Moment hierarchy for the transverse-field Ising ferromagnet on a six-coordinated tetragonal net, J = (−1, −1), h = 6

Spins 1/2 with Pauli matrices X, Y, Z sit on an infinite six-coordinated tetragonal net. Its 3D cell has four sites (A1 to A4), and A3(0,0,−1) is A3 shifted by (0,0,−1) cells. Each cell's twelve bonds form two symmetry classes:
class 1, J₁ = −1: A1–A3(0,0,−1), A1–A3(0,0,2), A2–A4(1,0,1), A2–A4(1,0,−2) (making chains)
class 2, J₂ = −1: A1–A2, A1–A2(−1,0,0), A1–A4, A1–A4(0,−1,0), A2–A3, A2–A3(0,1,0), A3–A4(0,−1,−1), A3–A4(1,−1,−1) (making a connected net)
H = Σ J ZᵢZⱼ − h Σ Xᵢ counts each bond once, with h = 6. Bound the ground-state energy per site, e.

Bounds and proved ranges are rounded outwards (lower ends down, upper ends up), and a tiny safety margin can shift even round values. Gaps and percentages come from the printed numbers.

Let z₁, z₂ be the means of ⟨ZZ⟩ over each class and x that of ⟨X⟩ over the sites. Then e = −z₁ − 2z₂ − 6x. A site's X term anticommutes with its half of its bonds, of norm 3. Their squares add, so e ≥ −√(6² + 3²) ≥ −6.7083.

Any state bounds e from above. These repeat a unit along the given cell vectors, perhaps with commuting or disjoint gates on top, so that interval arithmetic can evaluate them on the infinite lattice.
optimized unit | repeated by | e ≤
four unentangled spins | (1,0,0) (0,1,0) (0,0,1) | −6 + 10⁻⁶
four spins with 12 commuting gates exp(−iθSᶻSᶻ), one a bond, in local axes | (1,0,0) (0,1,0) (0,0,1) | −6.1217
one 16-site cluster | (1,0,1) (1,0,−3) (0,1,1) | −6.0549
one 16-site cluster joined by four 4-site gates | (1,0,1) (1,0,−3) (0,1,1) | −6.0857

The matrix ⟨P†Q⟩ over any list of operators is positive semidefinite in every state. A ground state averaged over symmetries keeps its energy, so entries can be equated under translations and 8 point operations, and many vanish or coincide by spin symmetries and time reversal. Optimizing over the remaining entries, or moments, is a semidefinite program, whose dual certificate is verified in interval arithmetic. The list is centred on A1, with 1 included, and reach is the sum of an operator's sites' distances from the centre, in bonds. For example, with A1, A3(0,0,−1), A2, A3(0,0,2) as sites 0 to 3, the matrix's real part includes
P \ Q | Z₀ | Z₁ | Z₂ | Z₃ | iY₀
Z₀ | 1 | z₁ | z₂ | z₁ | x
Z₁ | z₁ | 1 | ⟨Z₁Z₂⟩ | ⟨Z₁Z₃⟩ | 0
Z₂ | z₂ | ⟨Z₁Z₂⟩ | 1 | ⟨Z₂Z₃⟩ | 0
Z₃ | z₁ | ⟨Z₁Z₃⟩ | ⟨Z₂Z₃⟩ | 1 | 0
iY₀ | x | 0 | 0 | 0 | 1

rung | operators added (how many) | moments | e ≥ | relative gap to −6.1217 | uncertified z₁, z₂, x | seconds
1 | X, Y, Z to reach 1 (21); H's own bond strings to reach 1 (6) | 49 | −6.2298 | 1.8% | 0.22, 0.22, 0.93 | <0.1
2 | X, Y, Z to reach 2 (111); H's own bond strings to reach 3 (36) | 740 | −6.1402 | 0.30% | 0.12, 0.12, 0.96 | 0.2
3 | other Pauli strings on bonds to reach 1 (48) | 1382 | −6.1368 | 0.25% | 0.11, 0.11, 0.97 | 0.9

Starting from rung 3's −6.1368, each group of operators is either dropped or extended by one shell:
operators | e ≥ if dropped | next reach (how many) | moments | e ≥ if extended
X, Y, Z | −6.2130 | not run | – | –
H's own bond strings | −6.1368 | not run | – | –
other Pauli strings on bonds | −6.1402 | not run | – | –
Dropping X, Y, Z costs most, 0.0762 or 505% of that rung's gap.

Rung 3 raises the −6.7083 found by hand to −6.1368, with a separate certificate that isn't printed. So −6.1368 ≤ e ≤ −6.1217, which is 0.1217 to 0.1368 below the unentangled state's −6. Quantum Monte Carlo on 768 sites at temperature 1/10 gives an uncertified −6.1287 ± 0.0018. Minimizing and maximizing a mean under rung 3 and e ≤ −6.1217 bounds it too.
symmetry-averaged mean | rung 3, uncertified | best trial state | proved range
z₁ | 0.111 | 0.079 | 0.048 to 0.185
z₂ | 0.111 | 0.079 | 0.060 to 0.179
x | 0.968 | 0.981 | 0.932 to 0.988
ZZ on A1–A3 (2 steps) | 0.045 | not run | −0.032 to 0.131
ZZ on A1–A2(0,0,−1) (2 steps) | 0.045 | not run | −0.019 to 0.125
ZZ on A1–A1(0,0,1) (3 steps) | 0.046 | not run | −0.063 to 0.152
ZZ on A1–A2(0,0,1) (3 steps) | 0.041 | not run | not run

At other values of h, rung 3 and a state with commuting gates, its repeating unit and angles chosen afresh for each row, give these bounds, beside the rung's uncertified means:
h | e ≥ | e ≤ | relative gap | z₁ | z₂ | x | ZZ on A1–A3
0 | −3.0001 | −2.9999 | 0.0067% | 1.00 | 1.00 | 0.00 | 1.00
2 | −3.3396 | −3.3351 | 0.13% | 0.88 | 0.88 | 0.34 | 0.88
4 | −4.3897 | −4.3634 | 0.60% | 0.51 | 0.51 | 0.71 | 0.49
8 | −8.0966 | −8.0923 | 0.053% | 0.07 | 0.07 | 0.99 | 0.01
10 | −10.0762 | −10.0742 | 0.020% | 0.05 | 0.05 | 0.99 | 0.01
14 | −14.0539 | −14.0533 | 0.0043% | 0.04 | 0.04 | 1.00 | 0.003